Ground-state bootstrap of a triangle of quartic oscillators with a tail

On the whole of ℝ⁴, with ħ = 1, H = ½(p_x² + p_y² + p_z² + p_w²) + V and
  V = 0.5(x² + y² + z² + w²) + 0.25(x⁴ + y⁴ + z⁴ + w⁴) + 3[(x − y)² + (x − z)² + (y − z)² + (z − w)²].
Bound the ground energy E₀ on both sides.

Bounds, including derived ones, are rounded outwards (lower ones down, upper ones up). Widths, growth factors and percentages come from the printed numbers, and keep two significant digits.

Expanded, V = 0.25x⁴ + 0.25y⁴ + 0.25z⁴ + 0.25w⁴ + 6.5x² − 6xy − 6xz + 6.5y² − 6yz + 9.5z² − 6zw + 3.5w². The ground state is invariant under (x, y, z, w) → (−x, −y, −z, −w) and (x, y) → (y, x). The partial derivatives of V are
  V_x = x³ + 13x − 6y − 6z
  V_y = y³ − 6x + 13y − 6z
  V_z = z³ − 6x − 6y + 19z − 6w
  V_w = w³ − 6z + 7w
Stationarity, ⟨[H, O]⟩ = 0, gives
  O = xp_x: ⟨p_x²⟩ = ⟨x⁴⟩ + 13⟨x²⟩ − 6⟨xy⟩ − 6⟨xz⟩
  O = zp_z: ⟨p_z²⟩ = ⟨z⁴⟩ − 6⟨xz⟩ − 6⟨yz⟩ + 19⟨z²⟩ − 6⟨zw⟩
  O = wp_w: ⟨p_w²⟩ = ⟨w⁴⟩ − 6⟨zw⟩ + 7⟨w²⟩
  O = xp_z − zp_x: −⟨x³z⟩ + ⟨xz³⟩ − 6⟨x²⟩ − 6⟨xy⟩ + 6⟨xz⟩ − 6⟨xw⟩ + 6⟨yz⟩ + 6⟨z²⟩ = 0
  O = xp_w − wp_x: −⟨x³w⟩ + ⟨xw³⟩ − 6⟨xz⟩ − 6⟨xw⟩ + 6⟨yw⟩ + 6⟨zw⟩ = 0
  O = yp_z − zp_y: −⟨y³z⟩ + ⟨yz³⟩ − 6⟨xy⟩ + 6⟨xz⟩ − 6⟨y²⟩ + 6⟨yz⟩ − 6⟨yw⟩ + 6⟨z²⟩ = 0
So E₀ = ⟨ε⟩, with ε = 0.75x⁴ + 0.75y⁴ + 0.75z⁴ + 0.75w⁴ + 13x² − 12xy − 12xz + 13y² − 12yz + 19z² − 12zw + 7w².

Every state has ⟨O†O⟩ ≥ 0, and the ground state also has ⟨O†[H, O]⟩ ≥ 0, as O cannot lower its energy. For O = ∂_x + W, with a polynomial W, these are ⟨P⟩ ≥ 0 and ⟨N⟩ ≥ 0, where
  P = xV_x + W² − W_x, N = ½V_xx − 2WV_x + 0.5|∇W|², and likewise in the other variables.

From below:
  O = ∂_x + 3.33x − 1.05y − 0.981z − 0.201w: P₁ = x⁴ + 24.0889x² − 12.993xy − 12.53346xz − 1.33866xw + 1.1025y² + 2.0601yz + 0.4221yw + 0.962361z² + 0.394362zw + 0.040401w² − 3.33
  O = ∂_y − 1.05x + 3.33y − 0.981z − 0.201w: P₂ = y⁴ + 1.1025x² − 12.993xy + 2.0601xz + 0.4221xw + 24.0889y² − 12.53346yz − 1.33866yw + 0.962361z² + 0.394362zw + 0.040401w² − 3.33
  O = ∂_z − 0.981x − 0.981y + 4.04z − 0.98w: P₃ = z⁴ + 0.962361x² + 1.924722xy − 13.92648xz + 1.92276xw + 0.962361y² − 13.92648yz + 1.92276yw + 35.3216z² − 13.9184zw + 0.9604w² − 4.04
  O = ∂_w − 0.201x − 0.201y − 0.98z + 2.49w: P₄ = w⁴ + 0.040401x² + 0.080802xy + 0.39396xz − 1.00098xw + 0.040401y² + 0.39396yz − 1.00098yw + 0.9604z² − 10.8804zw + 13.2001w² − 2.49
  ε − 0.5P₁ − 0.5P₂ − 0.5P₃ − 0.5P₄ = 0.25x⁴ + 0.25y⁴ + 0.25z⁴ + 0.25w⁴ − 0.097081x² − 0.009762xy + 0.00294xz − 0.00261xw − 0.097081y² + 0.00294yz − 0.00261yw − 0.103361z² + 0.005038zw − 0.120651w² + 6.595
This is 6.542 plus a sum of squares, whose exact Gram matrix has size 11.
Hence E₀ ≥ 6.542.

Give weight 1 to x, y, z and w and weight 2 to each momentum. Both conditions, for all O up to a total weight, and stationarity, for products of two such O, form a semidefinite program in the moments. Its least and greatest ⟨H⟩ bound E₀, and its duals are checked exactly. The width between the bounds is relative to the zero-point energy, E₀ − min V ≈ 6.63.

constraints | free moments | lower | upper | width | seconds
⟨V⟩ with position moments only | 29 | 0 | none | — | 0.04
weight 2, without ⟨O†[H, O]⟩ ≥ 0 | 26 | 6.550 | none | — | 0.05
weight 2 (19 operators) | 26 | 6.550 | 6.75 | 0.030 | 0.1
weight 3 (55 operators) | 88 | 6.634260 | 6.6359 | 2.5×10⁻⁴ | 0.8
weight 4 (140 operators) | 228 | 6.63431298 | 6.6343144 | 2.1×10⁻⁷ | 18

Trial states give E₀ ≤ 7.172 (Hartree product) and E₀ ≤ 6.63431307 (15 oscillator states a variable). The bootstrap's upper bound passes the first at weight 2.

With constraints left out at weight 3, each bound's distance from the opposite end of the best interval, [6.63431298, 6.63431307], grows by the factor in brackets:

restriction | lower | upper
no O above weight 2 mixes three variables | 6.634254 (×1.1) | 6.6359 (×1.0)
⟨O†O⟩ only without momenta | 4.74 (×36000) | 6.680 (×29)
⟨O†O⟩ only to weight 2 | 6.551 (×1600) | 6.75 (×73)
no O of weight 3 acts on x or y | 6.597 (×700) | 6.670 (×22)
no O of weight 3 acts on z | 6.6293 (×94) | 6.6382 (×2.4)

The same constraints bound other means. The further columns are uncertified.

mean of | certified at weight 3 | a loose optimum at weight 2, without ⟨O†[H, O]⟩ ≥ 0 | Hartree product state
x² | [0.19440, 0.19493] | 0.21 | 0.14
z² | [0.17371, 0.17422] | 0.19 | 0.11
w² | [0.22653, 0.22722] | 0.25 | 0.18
xy | [0.08141, 0.08193] | 0.096 | 0 within 10⁻⁴
zw | [0.07399, 0.07453] | 0.088 | 0 within 10⁻⁴
yw | [0.04659, 0.04711] | 0.060 | 0 within 10⁻⁴
x⁴ | [0.1118, 0.1135] | 0.044 | 0.056
p_x² | [1.70304, 1.70370] | 1.67 | 1.83

The covariance of x and y is in [0.08141, 0.08193], so they are correlated. A Gaussian with variances 0.14, 0.14, 0.11 and 0.18 gives E₀ ≤ 7.175, above the best upper bound by 8.2% of the zero-point energy. The harmonic approximation min V + ½Σω, with min V ≈ 0 and ω ≈ 1, 2.65, 4.36, 5, gives 6.505, which is provably too low.